Conditions for an energy difference from 2-RDM bounds: 9 electrons in 8 orbitals of the radical cation of malononitrile with its C4–N5 bond stretched to 2.95 Å

C₃H₂N₂⁺, the radical cation of malononitrile (SMILES N#CCC#N, with its heavy atoms numbered from the left), with its C4–N5 bond stretched from 1.14 to 2.95 Å. Its heavy atoms lie in the xy plane. Bond lengths in Å: C3–C4 1.44. We keep 9 electrons in 8 localized ROHF/6-31G* orbitals of the doublet, and freeze the other 24. Filled in the mean field: 1 = σ(C3–C4), 2 = s(N5), 3 = sp(C4), 4 = p(N5). Half filled: 5 = pz(N5). Empty: 6 = p(C4), 7 = pz(C4), 8 = σ*(C3–C4).

H = Σ h_pq E_pq + ½ Σ (pq|rs)(E_pq E_rs − δ_qr E_ps), where E_pq = a_p†a_q + b_p†b_q, and a and b annihilate up and down electrons. Our bounds are for this finite model, defined by these rounded integrals, with h_pq = h_qp, (pq|rs) = (qp|rs) = (rs|pq) and all others zero. Repulsion integrals under 4 were replaced by their mean field. All energies are in millihartree.
h11 = −3595, h22 = −4271, h33 = −3494, h44 = −3756, h55 = −3787, h66 = −3156, h77 = −3137, h88 = −2446, h12 = −2, h13 = −152, h14 = 5, h18 = 317, h23 = −3, h24 = 55, h28 = 39, h34 = 8, h38 = −61, h46 = 23, h48 = −30, h57 = 22, h68 = −4
(11|11) = 769, (11|22) = 147, (11|33) = 439, (11|44) = 146, (11|55) = 145, (11|66) = 514, (11|77) = 514, (11|88) = 661, (22|22) = 685, (22|33) = 206, (22|44) = 658, (22|55) = 669, (22|66) = 176, (22|77) = 175, (22|88) = 151, (33|33) = 682, (33|44) = 205, (33|55) = 201, (33|66) = 571, (33|77) = 565, (33|88) = 442, (44|44) = 680, (44|55) = 622, (44|66) = 176, (44|77) = 174, (44|88) = 150, (55|55) = 705, (55|66) = 173, (55|77) = 172, (55|88) = 148, (66|66) = 601, (66|77) = 536, (66|88) = 485, (77|77) = 590, (77|88) = 487, (88|88) = 633
(13|13) = 10, (16|16) = 34, (17|17) = 33, (18|18) = 149, (24|24) = 135, (25|25) = 137, (36|36) = 97, (37|37) = 95, (38|38) = 34, (45|45) = 35, (67|67) = 30, (68|68) = 29, (78|78) = 30
(11|12) = 6, (11|14) = −6, (11|18) = −19, (11|23) = −5, (11|24) = −9, (11|34) = 4, (11|38) = −53, (11|46) = 9, (11|48) = −7, (11|57) = 7, (22|18) = −18, (22|28) = −10, (22|38) = 18, (22|46) = −16, (22|48) = 14, (22|57) = −14, (33|18) = −110, (33|23) = −6, (33|24) = −18, (33|38) = 56, (33|46) = 10, (33|48) = −4, (33|57) = 8, (33|68) = −4, (44|18) = −18, (44|28) = −9, (44|38) = 18, (44|46) = −17, (44|48) = 15, (44|57) = −13, (55|18) = −17, (55|28) = −10, (55|38) = 17, (55|46) = −15, (55|48) = 13, (55|57) = −16, (66|13) = 19, (66|18) = −109, (66|23) = −5, (66|24) = −13, (66|34) = 4, (66|46) = 11, (66|48) = −5, (66|57) = 7, (77|13) = 18, (77|18) = −103, (77|23) = −5, (77|24) = −13, (77|34) = 4, (77|46) = 9, (77|48) = −5, (77|57) = 8, (88|12) = 5, (88|13) = −5, (88|14) = −5, (88|18) = 11, (88|23) = −4, (88|24) = −10, (88|38) = −38, (88|46) = 8, (88|48) = −7, (88|57) = 6
(13|18) = −21, (13|38) = −9, (16|36) = 34, (16|68) = −29, (17|37) = 33, (17|78) = −28, (18|38) = −19, (24|26) = −5, (24|28) = 4, (25|27) = −4, (25|37) = 4, (36|68) = −26, (37|78) = −26

Let Δ be the energy of the lowest quartet with 9 electrons less that of the lowest doublet with 9, which is a spin gap within these orbitals. The difference of two lower bounds only estimates Δ. A rigorous window takes each lower bound against the other state's upper bound, so its width is the sum of the two gaps. Which conditions narrow it? The variational 2-RDM (two-electron reduced density matrix) lower bound, or bootstrap, is a semidefinite program. Its unknowns are the one- and two-body moments (expectation values), and it minimizes ⟨H⟩ under conditions that the true state meets. The moments that it finds, the minimizer, need not be those of any state. They can be taken real, and averaged over spin rotations and the changes of orbitals' signs that leave H unchanged. For an open shell, averaging over rotations makes the program smaller but the bound weaker. We start with the sum rules ⟨N⟩ = 9, ⟨E_pq N⟩ = 9⟨E_pq⟩ and ⟨S²⟩ = ¾ for the doublet, or ⟨N⟩ = 9, ⟨E_pq N⟩ = 9⟨E_pq⟩ and ⟨S²⟩ = 15/4 for the quartet, and with ⟨O†O⟩ ≥ 0 for every O that removes two electrons (the P condition), adds two (Q) or moves one (G). At each step we try further conditions, going on to larger ones, up to a limit, if none gains much. We shortlist them by their results, and from that list keep for both states the cheapest that narrows the window at least three quarters as much as the best. Where a cost differs between the states we give the larger.

For orbital 1, say, α1 = a1†a1, β1 = b1†b1, α1′ = 1 − α1, n1 = E11, m1 = 2 − n1, q1 = n1 − 1, S1 is its spin, and z1, s1 and d1 project on zero, single and double occupation. Numbers are computed in floating point unless they are called proved. Proved bounds are rounded outwards. Unproved energies and gains can be off by 1 in their last digit, as we round them so that they add up. Working uses the printed numbers, an expectation value given without working uses the unrounded moments, and a 0 may be a small number rounded.

The upper bounds come from trial states. Their main configurations are given as the number of electrons in each orbital, with their weights rounded down.
With 9 electrons, the lowest doublet eigenvector is at −21230.338, with 22221000 94.9%, 22021200 2.2%, 22021020 2.0%, 02221002 0.46%, 12121002 0.06%, 02221200 0.03%.
With 9 electrons, the lowest quartet eigenvector is at −21144.496, with 22121100 82.8%, 12221100 9.1%, 22211100 6.3%, 12021120 0.40%, 02121102 0.36%, 21221100 0.23%.
They put Δ at 85.842.

Step 1. P, Q and G leave gaps of 36.536 and 86.554. So the difference of the two lower bounds has an error of −50.018, and the window on Δ has width 123.090.

We look at the doublet. We show a few of the moments, rounded, in units of 10⁻³. We mostly pick ones that differ a lot from the trial state's, or that a test below depends on.
moment | meaning | trial state | minimizer
m4 | holes in p(N5) | 1 | 624
q5 | excess electrons in pz(N5) | 0 | 327
s5 | pz(N5) singly occupied | 1000 | 672
z4 | p(N5) empty | 0 | 1
m4q5 | holes in p(N5) times excess electrons in pz(N5) | 0 | 428
E81 | an electron from σ(C3–C4) to σ*(C3–C4) | 2 | 34
E81² | a pair from σ(C3–C4) to σ*(C3–C4) | −140 | −192
Against the trial state, the minimizer changes the terms of H that move no electrons by −14.01. Among the others, it saves most on moving a pair from σ(C3–C4) to σ*(C3–C4) (−7.76), then an electron from σ(C3–C4) to σ*(C3–C4) (−4.42).

To find the numbered tests, we scan thousands of simple inequalities at the minimizer, and pick a few that it breaks, favouring short ones with a large estimated gain.

(1) X = m4 − q5, or 3 less the electrons in p(N5) and pz(N5), takes integer values, so X² ≥ X.
⟨X⟩ = ⟨m4 − q5⟩ = 624 − 327 = 297
⟨X²⟩ = ⟨1 + m4 + 2 z4 − s5 − 2 m4q5⟩ = 1000 + 624 + 2(1) − 672 − 2(428) = 98
⟨½X(X − 1)⟩ = ½(98) − ½(297) = −99.5, which is impossible. The trial state gives 0.1.

We look at the quartet.
moment | meaning | trial state | minimizer
m4 | holes in p(N5) | 66 | 728
q3 | excess electrons in sp(C4) | 154 | 532
s6 | p(C4) singly occupied | 1000 | 640
m4q5 | holes in p(N5) times excess electrons in pz(N5) | 0 | 424
E73² | a pair from sp(C4) to pz(C4) | −55 | −230
Against the trial state, the minimizer changes the terms of H that move no electrons by −80.21. Among the others, it saves most on moving a pair from sp(C4) to pz(C4) (−16.59), then a pair from sp(C4) to p(C4) (−15.71), then a pair from σ(C3–C4) to σ*(C3–C4) (−11.61).

Erdahl's T1 condition is ⟨O†O + OO†⟩ ≥ 0 for any sum O of products of three annihilators. The three-body terms cancel.
(2) This tests the spins and occupations of sp(C4), p(C4) and pz(C4) with the T1 operators u = b3a6a7, v = a3b6a7 and w = a3a6b7, writing (u,v) for ⟨u†v + vu†⟩.
(u,u) = ⟨β3α6α7 + β3′α6′α7′⟩ = ⟨1 − β3 − α6 − α7 + β3α6 + β3α7 + α6α7⟩ = 1000 − 766 − 332 − 137 + 172 + 44 + 53 = 34
(v,v) = ⟨α3β6α7 + α3′β6′α7′⟩ = ⟨1 − α3 − β6 − α7 + α3β6 + α3α7 + β6α7⟩ = 1000 − 766 − 332 − 137 + 172 + 79 + 26 = 42
(w,w) = ⟨α3α6β7 + α3′α6′β7′⟩ = ⟨1 − α3 − α6 − β7 + α3α6 + α3β7 + α6β7⟩ = 1000 − 766 − 332 − 137 + 244 + 44 + 26 = 79
(u,v) = ⟨−a3†b6†b3a6⟩ = 72
(u,w) = ⟨−a3†b7†b3a7⟩ = 35
(v,w) = ⟨−a6†b7†b6a7⟩ = 26
For O = 6u − 5v − w, (O,O) = 36(34) + 25(42) + 79 − 60(72) − 12(35) + 10(26) = −2127, which is impossible. The trial state gives 521.

(3) X = α5 + β5 − α2′ − α4′ − β4′ takes integer values, so X(X − 1) ≥ 0.
⟨½X(X − 1)⟩ = ⟨α2′ + α4′ + β4′ + α2′α4′ + α2′β4′ − α2′α5 − α2′β5 + α4′β4′ − α4′α5 − β4′α5 − α4′β5 − β4′β5 + α5β5⟩ = 0 + 364 + 364 + 0 + 0 − 0 − 0 + 0 − 263 − 313 − 313 − 263 + 304 = −120, which is impossible. The trial state gives 0.

T2 is like T1, but for products of a creator followed by two annihilators. T2′ extends T2 by letting each of its two squares add its own single annihilators, on any of the same orbitals, to O. Braces limit O to some orbitals. Three sets in braces give the orbitals for each of O's three factors. We can ask that a few orbitals have a positive reduced density matrix, with only the electron numbers and spins that the other orbitals can complete. Its higher moments are new unknowns, shared with any other condition on those orbitals.
A condition's cost is its number of Lagrange multipliers: one for an equation or inequality, and r(r + 1)/2 for each spin block with r rows, which makes 6304 for P, Q and G. Its gain is the rise in the bound when we add it and solve again.
To search for good orbitals for a type of condition, we estimate the gains of many choices for one state, solve with up to three of the most promising, and list the best for that state. Other candidates may just take the orbitals of a numbered test. In all we solve with 12 conditions, and list 10.
condition | cost | doublet's gain | quartet's gain | error | width
(1) alone | 1 | 31.063 | 55.101 | −25.980 | 36.926
T1 on {3}{6}{7} | 4 | 8.738 | 3.943 | −54.813 | 110.409
(2) with any coefficients | 6 | 8.738 | 3.943 | −54.813 | 110.409
T1 on {6}{7}{1,3} | 13 | 10.745 | 5.453 | −55.310 | 106.892
T1 on {6}{7}{1,3,8} | 27 | 11.240 | 6.033 | −55.225 | 105.817
(1) for every choice of orbitals | 28 | 31.063 | 55.101 | −25.980 | 36.926
density matrix of {2,4,5} | 105 | 31.295 | 60.664 | −20.649 | 31.131
T2′ on {3,8}†{1,8}{1,3,8} | 274 | 3.084 | 4.780 | −48.322 | 115.226
T2 on {1,3,8}†{1,8}{3,8} | 276 | 3.631 | 5.311 | −48.338 | 114.148
T2 on {1,3,8} | 423 | 4.296 | 6.108 | −48.206 | 112.686
We keep (1) alone, and the gaps become 5.473 and 31.453.

Step 2. The quartet has the larger gap.
moment | meaning | trial state | minimizer
m4 | holes in p(N5) | 66 | 567
s6 | p(C4) singly occupied | 1000 | 562
q3q6 | excess electrons in sp(C4) times excess electrons in p(C4) | 0 | −417
S5·S8 | spin correlation of pz(N5) and σ*(C3–C4) | 1 | 6
E63² | a pair from sp(C4) to p(C4) | 0 | −171

The negative eigenvalues of the whole T1 matrix, over spin orbitals, add up to −327 in those units, with most weight on products of the orbitals 178 (18%), 367 (13%), 337 (7%) and 167 (7%). Those of T2 add up to −795, led by 3†18 (9%), 8†38 (4%), 8†68 (3%) and 3†36 (3%).

(4) The spin of pz(N5) can couple to σ*(C3–C4) only while that holds one electron, and S5·S8 is −¾ in a singlet and ¼ in a triplet. So S5·S8 ≤ ¼ s8.
⟨¼ s8 − S5·S8⟩ = ¼(2) − 6 = −5.5, which is impossible. The trial state gives 0.2.

(5) X = q3 + q6 + n7 − m1, the electrons in σ(C3–C4), sp(C4), p(C4) and pz(C4) less 4, takes integer values, so X² ≥ X.
⟨X⟩ = ⟨q3 + q6 + n7 − m1⟩ = 473 + (−407) + 306 − 86 = 286
⟨X²⟩ = ⟨2 + m1 + n7 + 2 z1 − s3 − s6 + 2 d7 − 2 m1q3 − 2 m1q6 − 2 m1n7 + 2 q3q6 + 2 q3n7 + 2 q6n7⟩ = 2000 + 86 + 306 + 2(13) − 452 − 562 + 2(26) − 2(30) − 2(3) − 2(80) + 2(−417) + 2(−36) + 2(−70) = 184
⟨½X(X − 1)⟩ = ½(184) − ½(286) = −51, which is impossible. The trial state gives 14.9.

We solve with 9 conditions, and list 6.
condition | cost | doublet's gain | quartet's gain | error | width
density matrix of {5,8} | 15 | 0.004 | 0.079 | −25.905 | 36.843
T1 on {1,3}{6,7}{3,6,7,8} | 289 | 1.048 | 3.215 | −23.813 | 32.663
T2 on {1,3,8} | 423 | 2.238 | 4.486 | −23.732 | 30.202
T1 on {1,3,6,7,8} | 875 | 1.681 | 5.647 | −22.014 | 29.598
density matrix of {1,3,6,7} | 944 | 3.085 | 9.925 | −19.140 | 23.916
density matrix of {1,3,7,8} | 944 | 3.451 | 11.433 | −17.998 | 22.042
We keep the density matrix of {1,3,7,8}, and the gaps become 2.022 and 20.020.

Step 3. The quartet has the larger gap.
moment | meaning | trial state | minimizer
m4 | holes in p(N5) | 66 | 569
s6 | p(C4) singly occupied | 1000 | 582
m2q5 | holes in s(N5) times excess electrons in pz(N5) | 0 | 68
m4q5 | holes in p(N5) times excess electrons in pz(N5) | 0 | 337
E73² | a pair from sp(C4) to pz(C4) | −55 | −201

(6) X = 2 m2 + m4 − q5 − n8 takes integer values, so X² ≥ X.
⟨X⟩ = ⟨2 m2 + m4 − q5 − n8⟩ = 2(69) + 569 − 335 − 20 = 352
⟨X²⟩ = ⟨1 + 4 m2 + m4 + n8 + 8 z2 + 2 z4 − s5 + 2 d8 + 4 m2m4 − 4 m2q5 − 4 m2n8 − 2 m4q5 − 2 m4n8 + 2 q5n8⟩ = 1000 + 4(69) + 569 + 20 + 8(0) + 2(1) − 664 + 2(8) + 4(0) − 4(68) − 4(7) − 2(337) − 2(13) + 2(5) = 229
⟨½X(X − 1)⟩ = ½(229) − ½(352) = −61.5, which is impossible. The trial state gives 17.3. Mixing in 61.5/78.8 ≈ 78% of the trial state would repair it, so alone it can close at most that much of the gap.

We solve with 10 conditions, and list 6.
condition | cost | doublet's gain | quartet's gain | error | width
(6) alone | 1 | 0.000 | 2.343 | −15.655 | 19.699
T1 on {1,3,6,7} | 220 | 0.224 | 0.712 | −17.510 | 21.106
T2 on {1,3,6} | 423 | 0.026 | 0.233 | −17.791 | 21.783
T2 on {1,6,8}†{6,8}{1,3,6,8} | 786 | 0.173 | 0.370 | −17.801 | 21.499
density matrix of {2,4,5,8} | 944 | 0.394 | 6.310 | −12.082 | 15.338
density matrix of {1,3,6,8} | 944 | 0.414 | 4.161 | −14.251 | 17.467
We keep the density matrix of {2,4,5,8}, and the gaps become 1.628 and 13.710.

Step 4. The quartet has the larger gap.
moment | meaning | trial state | minimizer
m1 | holes in σ(C3–C4) | 108 | 84
q6 | excess electrons in p(C4) | 0 | −435
s6 | p(C4) singly occupied | 1000 | 542
m1n8 | holes in σ(C3–C4) times electrons in σ*(C3–C4) | 20 | 34
E63² | a pair from sp(C4) to p(C4) | 0 | −130

(7) This tests the spins and occupations of σ(C3–C4), pz(N5) and σ*(C3–C4) with the T1 operators u = a1b5a8 and v = b1a5a8.
(u,u) = ⟨α1β5α8 + α1′β5′α8′⟩ = ⟨α1′ − α1′β5 − α1′α8 + β5α8⟩ = 42 − 29 − 9 + 5 = 9
(v,v) = ⟨β1α5α8 + β1′α5′α8′⟩ = ⟨β1′ − β1′α5 − β1′α8 + α5α8⟩ = 42 − 29 − 8 + 5 = 10
(u,v) = ⟨−a1†b5†b1a5⟩ = 13
For O = u − v, (O,O) = 9 + 10 − 2(13) = −7, which is impossible. The trial state gives 1.8. So alone it can close at most 7/8.8 ≈ 80% of the gap.

Doublet or quartet limits O to that spin.
We solve with 22 conditions, and list 10. From a long list like this one we also drop some at random, but never the best of all for that state.
condition | cost | doublet's gain | quartet's gain | error | width
(7) alone | 1 | 0.005 | 0.107 | −11.980 | 15.226
T1 on {1}{5}{8} | 4 | 0.007 | 0.108 | −11.981 | 15.223
density matrix of {1,6,8} | 105 | 0.127 | 0.788 | −11.421 | 14.423
density matrices of {1,3,5}, {1,3,6}, {1,6,8} and {3,6,8} | 420 | 0.361 | 3.237 | −9.206 | 11.740
T2′ on {1,3,6,8}†{3,6}{1,6,8} | 1588 | 0.174 | 1.427 | −10.829 | 13.737
T1 on {1,3,7}{4,6,7,8}{1,3,4,6,7} | 1843 | 0.519 | 2.621 | −9.980 | 12.198
T1 on {1,3,4,6,7,8} | 2695 | 0.555 | 3.214 | −9.423 | 11.569
quartet T2 on {1,3,4,6,8}†{1,3,4,6,7,8}{2,3,4,6,7,8} | 5565 | 0.361 | 0.503 | −11.940 | 14.474
T2′ on {1,3,8}†{1,3,6,7}{3,5,6,7,8} | 6468 | 0.677 | 1.380 | −11.379 | 13.281
T1 on {1,3,4,5,6,7,8} | 6958 | 0.770 | 3.691 | −9.161 | 10.877
We keep the density matrices of {1,3,5}, {1,3,6}, {1,6,8} and {3,6,8}, and the gaps become 1.267 and 10.473.

For comparison, P, Q and G would leave 20.598 and 76.445 with all of T1 at a cost of 15792, or 21.926 and 72.928 with all of T2′ at a cost of 164856.

For the member of the multiplet with Sz = S, which S₊ annihilates, instead of the average over rotations, P, Q and G alone would cost 18200 and leave an energy gap of 28.784 for the doublet and 7.115 for the quartet.

For the conditions that we kept, the Lagrange multipliers write H as a constant plus terms with nonnegative expectation values (a sum-of-squares certificate, too long to print). Rounding them and the trial states, checking in exact arithmetic and rounding the result outwards proves −21231.607 ≤ E(doublet) ≤ −21230.338 and −21154.970 ≤ E(quartet) ≤ −21144.496.
So 75.368 ≤ Δ ≤ 87.111.